Bounds on the spin states of a ligand-bridged pair of ions of spin 1 and 3/2, with an extra electron

The cluster has six orbitals and eight electrons, with model parameters in eV:
- ion A: orbitals d₁ and d₂ at ε = −5; U = 6, J = 1
- ligand L: orbital p at ε = 0; no interaction
- ion B: orbitals d₁, d₂ and d₃ at ε = −9; U = 6, J = 1
Each atom has Σ εᵢnᵢ + U Σ nᵢ↑nᵢ↓, plus Kanamori's (U − 5J/2)nᵢnⱼ − 2J Sᵢ·Sⱼ + J(c†ᵢ↑c†ᵢ↓cⱼ↓cⱼ↑ + h.c.) for each pair of its orbitals. The hopping −t Σσ (c†ᵢσ cⱼσ + h.c.) has t = 1.5 for A(d₁)–L(p) and B(d₁)–L(p).

E(S) is this finite model's lowest energy with total spin S, measured from −20 eV, the rounded minimum without hopping. Which spin is lowest, and how much of the Hilbert space does a proof need?

Bounds are rounded outwards (lower ones down, upper ones up, after a tiny safety margin that can shift even round values). Differences and percentages come from the printed numbers.

Write n(s) for an atom with n electrons and spin s. The atomic multiplets used below are
- A: 1(1/2) at −5; 2(1) at −7; 2(0) at −5 and −3; 3(1/2) at −2; 4(0) at 6
- L: 0 for any filling
- B: 2(1) at −15; 3(3/2) at −18; 3(1/2) at −15 and −13; 4(1) at −13; 4(0) at −11; 5(1/2) at −5

Sort the states of spin S into classes by the multiplet on each atom. If a state's parts have lengths xₖ, then ⟨H⟩ ≥ Σ fₖxₖ² − 2Σ τₖₗxₖxₗ, where fₖ is class k's atomic energy and τₖₗ, for l < k, is the norm of the hopping between two classes. So this comparison matrix's lowest eigenvalue bounds E(S) from below. H also conserves the parity of the electron count in each of {A(d₁), L(p), B(d₁)}, A(d₂), B(d₂) and B(d₃), so each parity sector can have its own matrix, and E(S) is at least the least of their bounds. Numerically a lowest state lies in (even, odd, odd, even) for S = 0, (even, even, odd, odd) for S = 1 and (odd, odd, odd, odd) for S = 2. There the matrix has 10 classes for S = 0, 10 classes for S = 1 and three classes for S = 2.

class | A L B | f | τ to earlier rows, S = 0 | τ to earlier rows, S = 1 | τ to earlier rows, S = 2 | x² at the bound, S = 1 | true weight
1 | 2(1) 2(0) 4(1) | 0 | – | no such state | – | – | –
2 | 3(1/2) 2(0) 3(3/2) | 0 | no such state | – | – | 0.754 | 0.834
3 | 2(0) 2(0) 4(1) | 2 | no such state | – | no such state | 0.035 | 0.023
4 | 3(1/2) 2(0) 3(1/2) | 3 | – | – | no such state | 0.027 | 0.0008
5 | 2(0) 2(0) 4(0) | 4 | – | no such state | no such state | – | –
6 | 2(0) 2(0) 4(1) | 4 | no such state | – | no such state | 0.013 | 0.008
7 | 3(1/2) 1(1/2) 4(1) | 5 | 1.50 to 1, 1.30 to 4 | 1.50 to 2, 1.50 to 3, 1.50 to 4, 1.50 to 6 | 1.50 to 1, 1.50 to 2 | 0.134 | 0.098
8 | 3(1/2) 2(0) 3(1/2) | 5 | 1.30 to 7 | no such state | no such state | – | –
9 | 3(1/2) 1(1/2) 4(0) | 7 | 0.750 to 4, 1.50 to 5, 0.750 to 8 | 1.50 to 4 | no such state | 0.001 | <10⁻⁵
10 | 2(1) 1(1/2) 5(1/2) | 8 | 1.50 to 1 | no such state | no such state | – | –
11 | 4(0) 1(1/2) 3(3/2) | 8 | no such state | 1.50 to 2 | no such state | 0.028 | 0.030
12 | 1(1/2) 2(0) 5(1/2) | 10 | 1.84 to 10 | no such state | no such state | – | –
13 | 2(0) 1(1/2) 5(1/2) | 10 | 1.50 to 5, 1.06 to 12 | no such state | no such state | – | –
14 | 4(0) 1(1/2) 3(1/2) | 11 | no such state | 1.50 to 4 | no such state | 0.001 | 0.0002
15 | 4(0) 2(0) 2(1) | 11 | no such state | 1.73 to 11, 1.22 to 14 | no such state | 0.0008 | 0.0007
16 | 3(1/2) 0(0) 5(1/2) | 13 | 1.84 to 7, 1.06 to 9, 1.84 to 10, 1.06 to 13 | no such state | no such state | – | –
17 | 4(0) 0(0) 4(1) | 13 | no such state | 2.12 to 7, 1.73 to 11, 1.22 to 14 | no such state | 0.006 | 0.005

With their entries unrounded, the matrices' lowest eigenvalues are at least −0.780, −0.921 and −0.779. Next, keep all states below a cut in f. Alone they give an upper bound. Keeping their coupling to the rest, whose own block is replaced by floors from its comparison matrix, gives a lower bound. For S = 1 the cuts keep 5, 16, 48, 65 and 102 of 105 states. The last row is a verified diagonalization, and the others took 0.3 s in all.

method | E(0) | E(1) | E(2)
classes by charge alone | ≥ −1.520 | ≥ −1.901 | ≥ −1.001
classes by multiplet | ≥ −0.818 | ≥ −1.527 | ≥ −1.001
classes by multiplet and parity | ≥ −0.780 | ≥ −0.977 | ≥ −0.779
cut at 1 eV | [−0.780, 0.001] | [−0.977, 0.001] | [−0.779, 0.001]
cut at 3 eV | [−0.780, 0.001] | [−0.977, 0.001] | [−0.779, 0.001]
cut at 6 eV | [−0.780, −0.480] | [−0.796, −0.663] | [−0.779, −0.778]
cut at 10 eV | [−0.780, −0.713] | [−0.794, −0.728] | [−0.779, −0.778]
cut at 16 eV | [−0.780, −0.779] | [−0.792, −0.791] | [−0.779, −0.778]
all states | [−0.7799, −0.7798] | [−0.7917, −0.7916] | [−0.7788, −0.7787]

For S = 1 the multiplet bound in the sector shown misses the last row's upper end by 0.1294 eV, or 16% of |E(1)|, which measures the gain from hopping. Making the true state's couplings between classes all negative changes nothing, so the slack comes from its parts not attaining the norms and floors. The ground state is a triplet, and the singlet is 11.7 to 11.9 meV higher. Given its upper bound, the rows down to classes by multiplet and parity already exclude the other spins shown.

With every hopping scaled, the bound by multiplet and parity and a numerical eigenvector give these brackets.

factor | E(0) | E(1) | E(2) | width/|E(1)|
0.25 | [−0.04595, −0.04594] | [−0.057, −0.045] | [−0.05564, −0.05563] | 27%
0.5 | [−0.18654, −0.18653] | [−0.235, −0.187] | [−0.21570, −0.21569] | 26%
1.5 | [−1.80976, −1.80975] | [−2.277, −1.857] | [−1.54661, −1.54660] | 23%
2 | [−3.20392, −3.20391] | [−4.016, −3.293] | [−2.42443, −2.42442] | 22%